A one-dimensional cluster A₂BC with contact forces

The real line holds two bosons A of mass 4, one particle B of mass 1 and a fixed centre C. H = Σpᵢ²/2mᵢ + Σgᵢⱼδ(xᵢ − xⱼ) over six pairs (ħ = 1), where g(AA) = 2, g(AB) = −4, g(AC) = −1 and g(BC) = −2. Is A₂BC stable, and where is the bottom E of its spectrum?

Decimal bounds, including those on the margin of stability, are rounded outwards (lower ones down, upper ones up). Percentages come from the printed bounds.

A pair of reduced mass μ has the cusp exp(−κ|x|), with κ = −μg: κ(AA) = −2 × 2 = −4, κ(AB) = 4 × 4/5 = 16/5, κ(AC) = 1 × 4 = 4 and κ(BC) = 2 × 1 = 2. So AB is bound at −½ × 16/5 × 4 = −32/5, AC is bound at −½ × 4 × 1 = −2 and BC is bound at −½ × 2 × 2 = −2.

Share each particle's kinetic energy equally among its attractive pairs (two for A, three for B), which then have reduced masses μ(AB) = 24/11, μ(AC) = 8 and μ(BC) = 3. Dropping the AA repulsion leaves E ≥ −Σμg²/2 = −538/11 ≥ −48.9091.

Barta: E is at least the least Hψ/ψ of any positive ψ. The product ψ of the six cusps cancels every δ, and decays in each gap at the rate a = Σκ of the pairs spanning it. With vᵢ = −∂ᵢ ln ψ/mᵢ, the six orderings up to reflection have
ordering | a | v | Hψ/ψ = −Σ½mv² | probability
AABC | 16/5, 72/5, 10 | −4/5, −14/5, 22/5, 0 | −32/25 − 392/25 − 242/25 = −666/25 | 0.0557
AACB | 16/5, 72/5, 42/5 | −4/5, −14/5, 0, 42/5 | −32/25 − 392/25 − 882/25 = −1306/25 | 0.0663
ABAC | 16/5, 26/5, 10 | −4/5, −2, −6/5, 0 | −32/25 − 2 − 72/25 = −154/25 | 0.1541
ABCA | 16/5, 26/5, 16/5 | −4/5, −2, 0, 4/5 | −32/25 − 2 − 32/25 = −114/25 | 0.4817
ACAB | 16/5, 26/5, 42/5 | −4/5, 0, −4/5, 42/5 | −32/25 − 32/25 − 882/25 = −946/25 | 0.1835
BAAC | 42/5, 26/5, 10 | −42/5, 4/5, −6/5, 0 | −882/25 − 32/25 − 72/25 = −986/25 | 0.0587
The least value, in AACB, proves E ≥ −1306/25 = −52.2400. The probabilities go as 1/Πa, and averaging with their unrounded values gives E ≤ −17.3504.

The v need not be a gradient. Squaring ∂ᵢ + mᵢvᵢ proves E ≥ −max Σ½mv² whenever the separation speeds of two neighbours, before and after their exchange, add up to at least −2g: −4 for AA, 8 for AB, 2 for AC and 4 for BC. The centre C keeps v = 0. The optimum rounds to this, with v reversed and negated in mirror images.
ordering | v | Σ½mv²
AABC | −1.26, −3.26, 1.85, 0 | 26.14165
AACB | −0.14, −2.14, 0, 5.85 | 26.30965
ABAC | −3.31, −2.95, −0.06, 0 | 26.27065
ABCA | −2.89, −2, 0, 1.94 | 26.2314
ACAB | −0.97, 0, −0.14, 6.97 | 26.21145
BAAC | −6.67, 0.97, −1.03, 0 | 26.24805
In ACAB, for instance, AC has 0.97 + 1.03 = 2 with CAAB, CA has −0.14 + 2.14 = 2 with AACB and AB has 7.11 + 0.89 = 8 with ACBA. Hence E ≥ −26.30965.

For an upper bound, let the rate in a gap depend freely on the two groups that it separates: a = 6.5 for A–ABC, 7 for B–A₂C, 12.4 for C–A₂B, 15.3 for A₂–BC and 8.4 for AB–AC.
ordering | probability | v | Σ½mv² | contacts Σga
AABC | 0.0770 | −1.625, −2.2, 2.9, 0 | 19.17 | 13 − 61.2 − 24.8 = −73
AACB | 0.1364 | −1.625, −2.2, 0, 7 | 39.46 | 13 − 15.3 − 14 = −16.3
ABAC | 0.1403 | −1.625, −1.9, −1, 0 | 9.086 | −26 − 33.6 − 12.4 = −72
ABCA | 0.2676 | −1.625, −1.9, 0, 1.625 | 12.37 | −26 − 16.8 − 6.5 = −49.3
ACAB | 0.2485 | −1.625, 0, 0.35, 7 | 30.03 | −6.5 − 8.4 − 28 = −42.9
BAAC | 0.1302 | −7, −0.35, −1, 0 | 26.75 | −28 + 16.8 − 12.4 = −23.6
The unrounded entries give E ≤ −22.4826, and sums of 3, 8 and 24 such functions, with identical particles told apart and then symmetrized, give −22.9564, −23.2171 and −23.3601 (1.3 s).

Against E ≤ −23.3601, relative gaps are 109% for shared kinetic energy, 124% for Barta and 12% for the unrounded v, whose bound is −26.2411 (20 ms). Dropping the AA repulsion lowers that to −30.832. Uncertified, the optimum's multipliers (and the trial state) give probability 0.293 (0.271) to ACAB, 0.177 (0.245) to ABCA and 0.207 (0.157) to AACB, the trial state's three likeliest orderings, while ⟨δ⟩ is 0.95 (2.22) for AA, 4.49 (4.01) for AB, 4.39 (5.25) for AC and 4.82 (4.29) for BC.

The same bound on the fragments gives thresholds of at least −14.7768 for C + A₂B, at least −14.6046 for A + ABC, −42/5 for AB + AC, at least −2.7452 for B + A₂C and −2 for A₂ + BC. So A₂BC is stable, by at least 8.5833, or about 37% of |E|.